The one-dimensional soft-Coulomb model of [Be–Li]³⁺

Four electrons on a continuous line repel by w(r) = 1/√(r² + 1), in atomic units. Fixed nuclei of charges 4 and 3 at x = −0.75 and 0.75 attract each with v(x) = −4/√((x + 0.75)² + 1) − 3/√((x − 0.75)² + 1). E is the lowest singlet, and E′ the second singlet. Nuclear repulsion is not included.

Bounds, including those on v and orbital energies, are rounded outwards (lower ones down, upper ones up). Gaps come from the printed numbers.

Cutting the line at ±10 with Neumann conditions can only lower E, and v ≥ −0.708 outside. With one, two, three or four electrons out there, their repulsion dropped and the rest bounded as below, the energy is at least −12.363 − 0.708 = −13.071, −9.535 − 2 × 0.708 = −10.951, −5.162 − 3 × 0.708 = −7.286 or −4 × 0.708 = −2.832. So a lower bound for |x| < 10 holds on the whole line, up to −13.071.

At the nuclei, v(−0.75) = −4 − 3/√3.25 = −5.664 and v(0.75) = −4/√3.25 − 3 = −5.219. Inside the cuts, orbitals 1 to 6 have energies of at least −5.162, −4.058, −3.019, −2.275, −1.749, −1.377. Dropping w gives E ≥ −2 × 5.162 − 2 × 4.058 = −18.440.

A preliminary trial state gives E ≤ −14.56. Bazley's inequality w ≥ P[P(w + c)⁻¹P]⁻¹P − c holds for any projection P and shift c > 0. If P keeps the orbital products with energy under the cutoff −14.56 + 6c, all others stay at or above −14.56, and a finite matrix gives the bound. Projected singly, the pairs in the orbitals (1,1,2,2), even or odd under exchange, would trade means for harmonic means:
pair | number | ⟨w⟩ | 1/⟨1/(w + 0.05)⟩ − 0.05
(1,1) even | 1 | 0.801 | 0.758
(1,2) odd | 3 | 0.687 − 0.108 ≈ 0.579 | 0.540
(1,2) even | 1 | 0.687 + 0.108 ≈ 0.795 | 0.747
(2,2) even | 1 | 0.658 | 0.566
First order is about −18.440 + 0.801 + 3 × 0.579 + 0.795 + 0.658 ≈ −14.449. The cutoff −14.26 keeps 27 singlets and gives −14.592. The best trial state's main configurations in the first eight orbitals have these uncertified weights.
orbitals | energy | in that matrix's lowest state | in the best trial state
(1,1,2,2) | −2 × 5.162 − 2 × 4.058 = −18.440 | 0.9337 | 0.9301
(1,1,2,4) | −2 × 5.162 − 4.058 − 2.275 = −16.657 | 0.0388 | 0.0419
(1,2,2,3) | −5.162 − 2 × 4.058 − 3.019 = −16.297 | 0.0224 | 0.0224
(1,1,3,3) | −2 × 5.162 − 2 × 3.019 = −16.362 | 0.0037 | 0.0040
(1,1,2,3) | −2 × 5.162 − 4.058 − 3.019 = −17.401 | 0.0007 | 0.0007
(1,1,2,6) | −2 × 5.162 − 4.058 − 1.377 = −15.759 | 0.0004 | 0.0005
all others | – | 0.0003 | 0.0004

Rayleigh–Ritz with walls at ±10 gives upper bounds, and gaps are relative to w's effect, 3.87.
c | cutoff | Neumann states | lower | upper | gap | time
0.05 | −14.26 | 27 | −14.592 | −14.567 | 0.65% | 90 ms
0.3 | −12.76 | 84 | −14.5759 | −14.5679 | 0.21% | 0.15 s
0.7 | −10.36 | 375 | −14.5706 | −14.5687 | 0.049% | 0.40 s
1 | −8.56 | 921 | −14.56962 | −14.56887 | 0.019% | 1.4 s
So −14.56962 ≤ E ≤ −14.56887. Removing electrons in turn (the least spin is lowest, by Lieb–Mattis) leaves [Be–Li]⁴⁺ in [−12.36274, −12.36228], costing 2.20613 to 2.20734, then [Be–Li]⁵⁺ in [−9.53453, −9.53452], costing 2.82775 to 2.82822, then [Be–Li]⁶⁺ in [−5.16133, −5.16132], costing 4.37319 to 4.37321.

The same method encloses the other state.
state | bound without w (inside the cuts) | main orbitals and weight | lower | upper | minus E
second singlet | −17.401 | (1,1,2,3), 84% | −13.67801 | −13.67738 | [0.89086, 0.89224]

Moving the two nuclei gives:
distance | nuclear repulsion | that plus E | E′ − E
0.5 | 12w(0.5) = 10.7331 | [−4.9387, −4.9375] | [0.8945, 0.8980]
1 | 12w(1) = 8.4853 | [−6.7178, −6.7154] | [0.8981, 0.9024]
1.5 | 12w(1.5) = 6.656402 | [−7.91322, −7.91246] | [0.89086, 0.89224]
2 | 12w(2) = 5.3666 | [−8.5373, −8.5358] | [0.8613, 0.8657]
3 | 12w(3) = 3.7947 | [−8.9718, −8.9693] | [0.7570, 0.7621]
The total falls at each step outwards.